Sums of squares for the XXZ chain with second-neighbour Ising bonds

Each site n ∈ ℤ has a spin ½, with Pauli matrices Xₙ, Yₙ, Zₙ, and

H = Σₙ [XₙXₙ₊₁ + YₙYₙ₊₁ + 0.75 ZₙZₙ₊₁ − ZₙZₙ₊₂].

Bound the ground-state energy per site, e, by writing H as a constant plus squares.

Bounds are rounded outwards (lower ones down, upper ones up), but values after ≈ are rounded to the nearest. Gaps come from the printed numbers, unless stated otherwise.

Term by term, e ≥ −3.75. Anticommuting terms do better: (X₁X₂ − Z₁Z₃ + Y₂Y₃)² = 3, which leaves 0.75Z₁Z₂, so e ≥ −0.75 − √3 ≥ −2.483.

A square A†A has a nonnegative mean, and a Pauli string's lies in [−1, 1]. Write ≃ for equality once summed over translates.
A = 8 + 3X₁X₂ + 3Z₁Z₂ + 4Y₂Y₃ − 3Z₁Z₃ has A†A = 107 + 48X₁X₂ − 18Y₁Y₂ + 48Z₁Z₂ + 64Y₂Y₃ − 18Z₂Z₃ − 48Z₁Z₃ ≃ 107 + 48X₁X₂ + 46Y₁Y₂ + 30Z₁Z₂ − 48Z₁Z₃.
The summand of H is then ≃ (1/48) A†A − 107/48 + (1/24) Y₁Y₂ + (1/8) Z₁Z₂, so e ≥ −107/48 − 1/24 − 1/8 = −115/48 ≈ −2.3958.

A better choice:
B = 5 + 2X₁X₂ + Z₁Z₂ + 2Y₂Y₃ + Z₂Z₃ − 2Z₁Z₃ has B†B = 39 + 20X₁X₂ − 4Y₁Y₂ + 6Z₁Z₂ − 4X₂X₃ + 20Y₂Y₃ + 6Z₂Z₃ − 18Z₁Z₃ ≃ 39 + 16X₁X₂ + 16Y₁Y₂ + 12Z₁Z₂ − 18Z₁Z₃.
C = 12 + 5Y₁Y₂ + 2Z₁Z₂ + 5X₂X₃ + 2Z₂Z₃ − 4Z₁Z₃ has C†C = 218 − 20X₁X₂ + 120Y₁Y₂ + 32Z₁Z₂ + 120X₂X₃ − 20Y₂Y₃ + 32Z₂Z₃ − 88Z₁Z₃ ≃ 218 + 100X₁X₂ + 100Y₁Y₂ + 64Z₁Z₂ − 88Z₁Z₃.
The summand of H is then ≃ (3/98) B†B + (1/196) C†C − 113/49 + (11/196) Z₁Z₂, so e ≥ −113/49 − 11/196 = −463/196 ≈ −2.3622.

A better choice:
D = 3X₂X₃ + 3Y₂Y₃ − 6Z₂Z₃ + 2X₃X₄ + 2Y₃Y₄ − 5Z₃Z₄ + 7X₁X₃ + 7Y₁Y₃ − 9Z₃Z₅ has D†D = 266 + 42X₁X₂ + 42Y₁Y₂ + 36X₂X₃ + 36Y₂Y₃ − 18Z₂Z₃ + 20X₃X₄ + 20Y₃Y₄ − 8Z₃Z₄ + 90Z₄Z₅ − 98Z₁Z₃ + 12X₂X₄ + 12Y₂Y₄ + 60Z₂Z₄ + 28X₁X₄ + 28Y₁Y₄ + 108Z₂Z₅ ≃ 266 + 98X₁X₂ + 98Y₁Y₂ + 64Z₁Z₂ + 12X₁X₃ + 12Y₁Y₃ − 38Z₁Z₃ + 28X₁X₄ + 28Y₁Y₄ + 108Z₁Z₄.
E = 4X₂X₃ + 4Y₂Y₃ − 12Z₂Z₃ − 2X₃X₄ − 2Y₃Y₄ + 7Z₃Z₄ + 3X₁X₃ + 3Y₁Y₃ − 4Z₁Z₃ has E†E = 267 + 24X₁X₂ + 24Y₁Y₂ + 96Z₁Z₂ + 96X₂X₃ + 96Y₂Y₃ − 32Z₂Z₃ + 28X₃X₄ + 28Y₃Y₄ − 8Z₃Z₄ + 24X₁X₃ + 24Y₁Y₃ − 18Z₁Z₃ − 16X₂X₄ − 16Y₂Y₄ − 168Z₂Z₄ − 12X₁X₄ − 12Y₁Y₄ − 56Z₁Z₄ ≃ 267 + 148X₁X₂ + 148Y₁Y₂ + 56Z₁Z₂ + 8X₁X₃ + 8Y₁Y₃ − 186Z₁Z₃ − 12X₁X₄ − 12Y₁Y₄ − 56Z₁Z₄.
F = 5X₂X₃ − 5Y₂Y₃ − 2X₃X₄ + 2Y₃Y₄ + X₁X₃ − Y₁Y₃ has F†F = 60 + 10X₁X₂ + 10Y₁Y₂ + 50Z₂Z₃ + 8Z₃Z₄ + 2Z₁Z₃ − 20X₂X₄ − 20Y₂Y₄ − 4X₁X₄ − 4Y₁Y₄ ≃ 60 + 10X₁X₂ + 10Y₁Y₂ + 58Z₁Z₂ − 20X₁X₃ − 20Y₁Y₃ + 2Z₁Z₃ − 4X₁X₄ − 4Y₁Y₄.
The summand of H is then ≃ 0.00252 D†D + 0.00486 E†E + 0.0035 F†F − 2.17794 − 0.00124 X₁X₂ − 0.00124 Y₁Y₂ + 0.11356 Z₁Z₂ + 0.00088 X₁X₃ + 0.00088 Y₁Y₃ − 0.00728 Z₁Z₃ + 0.00176 X₁X₄ + 0.00176 Y₁Y₄, so e ≥ −2.30654, after subtracting the sizes of the leftover strings.

Matrix-product states of bond dimension χ give e ≤ −2.095 (χ = 2) and −2.106 (χ = 4 to 32). From its unrounded means, the best has ⟨D†D⟩ = 31.7, ⟨E†E⟩ = 18.6 and ⟨F†F⟩ = 1.5. With their weights these contribute 0.080 + 0.090 + 0.005 = 0.175 to its excess of about 0.201 over −2.30654, and the leftover strings the rest. The best product state found has −1.750, which puts the correlation energy at about 0.356. Gaps to −2.106 below are fractions of that.

A semidefinite program finds the best squares built from all strings, of limited length, in a window of sites, with leftover terms of H bounded by their size:

most factors | most sites spanned | window | strings | e ≥ | gap | time
1 | 1 | 4 | 13 | −3.75 | 462% | 0.01 s
1 | 1 | 12 | 37 | −3.75 | 462% | 0.01 s
2 | 2 | 4 | 40 | −2.348 | 68% | 0.01 s
2 | 2 | 10 | 112 | −2.199 | 26% | 0.04 s
2 | 3 | 6 | 100 | −2.213 | 30% | 0.03 s
3 | 3 | 4 | 112 | −2.348 | 68% | 0.03 s
3 | 3 | 6 | 208 | −2.188 | 23% | 0.1 s
2 | 3 | 10 | 184 | −2.183 | 22% | 0.2 s
3 | 3 | 8 | 304 | −2.142 | 10% | 0.8 s
3 | 3 | 12 | 496 | −2.127 | 5.9% | 4 s
3 | 4 | 6 | 397 | −2.188 | 23% | 0.4 s
4 | 4 | 6 | 640 | −2.188 | 23% | 2 s

So −2.127 ≤ e ≤ −2.106. The lower bound comes from the row (3, 3, 12), by a separate certificate that is not printed. The row (2, 3, 10) falls from −2.183 to −2.190 when the squares may not use Yₙ anywhere, −2.190 without Xₙ, −2.190 without YₙZₙ₊₁, −2.190 without ZₙXₙ₊₁, −2.190 without ZₙYₙ₊₁, −2.190 without XₙZₙ₊₁ and −2.187 without Zₙ. Dropping ZₙZₙ₊₂ alone widens its unrounded gap by under 2%. Other strings, which it uses no more than these, were not tested.

uncertified mean | best row's optimum | trial state
XₙXₙ₊₁ | −0.379 | −0.349
YₙYₙ₊₁ | −0.379 | −0.349
ZₙZₙ₊₁ | −0.857 | −0.873
ZₙZₙ₊₂ | 0.726 | 0.753
XₙXₙ₊₂ | 0.085 | 0.068
YₙYₙ₊₂ | 0.085 | 0.068
XₙXₙ₊₃ | −0.089 | −0.040
YₙYₙ₊₃ | −0.089 | −0.040
ZₙZₙ₊₃ | −0.722 | −0.748